Alignment of trifluoroborane in 500 GW/cm²

Treat trifluoroborane (SMILES FB(F)F) as a rigid symmetric top with B = 10.25 GHz. A nonresonant laser of 500 GW/cm², polarized linearly, acts on its polarizability anisotropy of −0.56 Å³ (B3LYP/def2-TZVPPD). The coupling is 0.3163 GHz per Å³·GW/cm². In units of B, rounded, with constants dropped and nuclear spin ignored,

H = J² + 8.64 cos²θ,

where θ is the angle between axis and field. The angular momentum J has projection M = 3 on the field and K = −2 on the axis. Bound the lowest energy E in this sector, and its ⟨cos²θ⟩. All claims are about this model, not about experiment.

Bounds, including derived ones and the tabulated min U and max U, are rounded outwards (lower ones down, upper ones up). Slacks come from the printed numbers.

Put c = cos θ and write the state's θ dependence as (1 − c)^(5/2)(1 + c)^(1/2)f(c). Then H takes f to −(1 − c²)f″ + (4 + 8c)f′ + (12 + 8.64c²)f. Dropping the derivatives gives E ≥ 12.00, from c = 0. The field-free state f = 1 has ⟨c⟩ = −0.5 and ⟨c²⟩ = 1/3, so E ≤ 14.8800.

For f = exp(∫W dc) the local energy is

U = 12 + 8.64c² + (4 + 8c)W − (1 − c²)(W′ + W²),

and Barta's inequalities put E between its least and greatest values on [−1, 1]. The least is concave in W, so finding a good polynomial W is a convex problem.

W = 0.8 gives U = 14.56 + 6.4c + 9.28c², with minimum 13.457 at c = −0.34.

W = 0.406 − 0.93c gives U ≈ 14.3892 + 0.2832c − 0.4301c² − 0.7552c³ + 0.8649c⁴, with minima 14.277 at c = −0.42 and 14.307 at c = 0.84.

W = 0.4058 − 0.903c + 0.19c² gives U ≈ 14.36153 − 0.01273c + 0.46806c² + 1.51027c³ + 0.93351c⁴ − 0.34314c⁵ + 0.0361c⁶, with minima 14.3607 at c = −0.61 and 14.3614 at c = 0.01.

In the table, Ritz's upper bound uses a polynomial f of one degree more than W. Degree 25 gives E ≤ 14.38020112, which is 0.500 below the field-free state's energy. Slack is the distance from min U up to that bound, relative to 0.500. The moments are those of the dual optimum, an uncertified distribution on the lowest points of U.

degree of W | min U | slack | max U | Ritz | ⟨c⟩ | ⟨c²⟩ | time
0 | 13.45 | 186% | 31 | 14.399 | −0.330 | 0.109 | 30 ms
1 | 14.27 | 22% | 15.30 | 14.3839 | −0.347 | 0.206 | 50 ms
2 | 14.360 | 4.0% | 17.0 | 14.380234 | −0.362 | 0.220 | 70 ms
3 | 14.3743 | 1.2% | 14.51 | 14.3802070 | −0.363 | 0.223 | 80 ms
5 | 14.37987 | 0.066% | 14.403 | 14.38020112 | −0.364 | 0.224 | 100 ms
7 | 14.380182 | 0.0038% | 14.3859 | 14.38020112 | −0.365 | 0.224 | 200 ms
10 | 14.38020091 | 4.2×10⁻⁵% | 14.392 | 14.38020112 | −0.365 | 0.224 | 400 ms

The state of degree 25 has ⟨c⟩ = −0.365 and ⟨c²⟩ = 0.224. Altogether 14.38020091 ≤ E ≤ 14.38020112, or about 147.4 GHz for trifluoroborane. Ritz's bound is at least as close as Barta's in every row.

E is concave in the coupling x = −8.64 of cos²θ, with slope −⟨cos²θ⟩. Lower bounds on either side (each from its own W), with the Ritz bound at x (rounded up), therefore enclose the slope. W of degree 0 gives E ≥ 14.1 at x = −18.64 and E ≥ 10.6 at 1.36, so (14.1 − 14.4)/10 ≤ ⟨cos²θ⟩ ≤ (14.4 − 10.6)/10, or −0.03 ≤ ⟨cos²θ⟩ ≤ 0.38 (one side is trivial). W of degree 1 gives E ≥ 14.85 at x = −11.64 and E ≥ 13.6 at −5.64, so (14.85 − 14.39)/3 ≤ ⟨cos²θ⟩ ≤ (14.39 − 13.6)/3, or 0.15 ≤ ⟨cos²θ⟩ ≤ 0.27. W of degree 10 gives E ≥ 14.3824427 at x = −8.65 and E ≥ 14.377958 at −8.63, so (14.3824427 − 14.3802012)/0.01 ≤ ⟨cos²θ⟩ ≤ (14.3802012 − 14.377958)/0.01, or 0.22415 ≤ ⟨cos²θ⟩ ≤ 0.22432.

Gaps and ratios use the printed bounds unless stated. Intermediate decimals and uncertified values are each rounded from full precision. The final lower bound is the table's at degree 10.